Quantum free energy of two trapped particles with a quartic bond at T = 1

With ħ and Boltzmann's constant 1, H = (p_x² + p_y²)/2 + V on the whole plane, and V = x² + (9/2)y² + (1/2)(x − y)⁴. Bound F = −T ln Z, where Z = tr e^(−H/T).

Bounds are rounded outwards (lower ones down, upper ones up), and the gaps between them come from the printed numbers, unless stated otherwise.

Expanded, V = (1/2)x⁴ − 2x³y + 3x²y² − 2xy³ + (1/2)y⁴ + x² + (9/2)y².

Take a Gaussian state centred at 0 with covariances [13/40, 1/20; 1/20, 7/40] in position and [7/5, −1/5; −1/5, 9/5] in momentum. By Wick, ⟨x⁴⟩ = 507/1600, ⟨x³y⟩ = 39/800, ⟨x²y²⟩ = 99/1600, ⟨xy³⟩ = 21/800, ⟨y⁴⟩ = 147/1600, ⟨x²⟩ = 13/40 and ⟨y²⟩ = 7/40, so ⟨H⟩ = 8/5 + 507/3200 − 39/400 + 297/1600 − 21/400 + 147/3200 + 13/40 + 63/80 = 1181/400. The covariances' product has eigenvalues (n + ½)² = (75 − √231)/200, (75 + √231)/200, and those Bose occupations give the entropy S = Σ[(n + 1)ln(n + 1) − n ln n] ≈ 0.67915. Any state has ⟨H⟩ − TS ≥ F (Gibbs–Bogoliubov), so F ≤ 2.2734.

Oscillator states |n,m⟩ of frequencies 2 and 7/2 have ⟨H⟩ = (3/16)n² + (3/7)nm + (3/49)m² + (213/112)n + (649/196)m + 3919/1568, whose lowest values are 2.499, 4.589, 5.872, 7.053, 8.390, 9.367. By Peierls's inequality their Boltzmann factors sum to at most Z, so all those with n, m ≤ 17 together give F ≤ 2.3396.

From below, V = (3/2)x² − xy + 5y² − 1/8 + P with P = (1/2)(x² − 2xy + y² − 1/2)² ≥ 0. Dropping P lowers every level, and leaves a harmonic well with floor −1/8, Hessian [3, −1; −1, 10] and ω² = (13 − √53)/2, (13 + √53)/2. The floor plus Σ T ln(2 sinh(ω/2T)), about −0.1250 + 0.6418 + 1.5499, gives F ≥ 2.0667.

Golden–Thompson, tr e^(A+B) ≤ tr e^A e^B, puts F above its classical value: Z ≤ (T/2π) ∫e^(−V/T). The first factor is 0.159155, and interval arithmetic puts the integral at most 1.1868, so F ≥ 1.6666.

Jensen's inequality for paths about their centroid (Feynman–Hibbs) smears V with variance 1/(12T) = 1/12 into (1/2)x⁴ − 2x³y + 3x²y² − 2xy³ + (1/2)y⁴ + (3/2)x² − xy + 5y² + 1/2. The same formula then bounds Z from below, with an integral of at least 0.6250, so F ≤ 2.3079.

Another split, picked for its gap in a larger basis, is V = 4x² − 6xy + (15/2)y² − 9/2 + P with P = (1/2)(x² − 2xy + y² − 3)². Now keep P, and let Π project on the harmonic well's states of few quanta. The levels of ΠHΠ bound F from above. Replacing P by the smaller PΠ(ΠPΠ)⁻¹ΠP (Bazley–Fox) bounds it from below, and changes only finitely many harmonic levels, so the rest sum exactly. Gaps are relative to the estimated mean energy above V's minimum, Δ ≈ 2.91.
quanta | states | F ≥ | F ≤ | gap/Δ | time
1 | 3 | 1.765 | 2.393 | 22% | <0.01 s
2 | 6 | 2.180 | 2.284 | 3.6% | <0.01 s
4 | 15 | 2.2544 | 2.2570 | 0.089% | <0.01 s
6 | 28 | 2.25567 | 2.25584 | 0.0058% | <0.01 s
8 | 45 | 2.255701 | 2.255712 | 0.00038% | 0.01 s
12 | 91 | 2.2557028 | 2.2557030 | 6.9×10⁻⁶% | 0.03 s
With 15 states the first levels lie in [2.4566, 2.4570], [4.313, 4.316], [5.839, 5.842], [6.233, 6.238], [7.919, 7.929], [8.12, 8.37]. With the first split, 45 states would leave an unrounded gap of 0.0079% of Δ. That split's harmonic bound beats the first row's lower bound.

These are the bounds on F over a range of temperatures, with each simple method's parameters chosen anew.
T | harmonic: F ≥ | classical: F ≥ | 91 states | Gaussian: F ≤ | Peierls: F ≤ | Hibbs: F ≤
2 | 0.771 | 0.747 | [1.097, 1.098] | 1.142 | 1.311 | 1.108
1 | 2.066 | 1.666 | [2.255, 2.256] | 2.274 | 2.340 | 2.308
1/2 | 2.294 | 1.489 | [2.443, 2.444] | 2.453 | 2.492 | 2.722
1/4 | 2.315 | 1.077 | [2.456, 2.457] | 2.465 | 2.499 | 3.712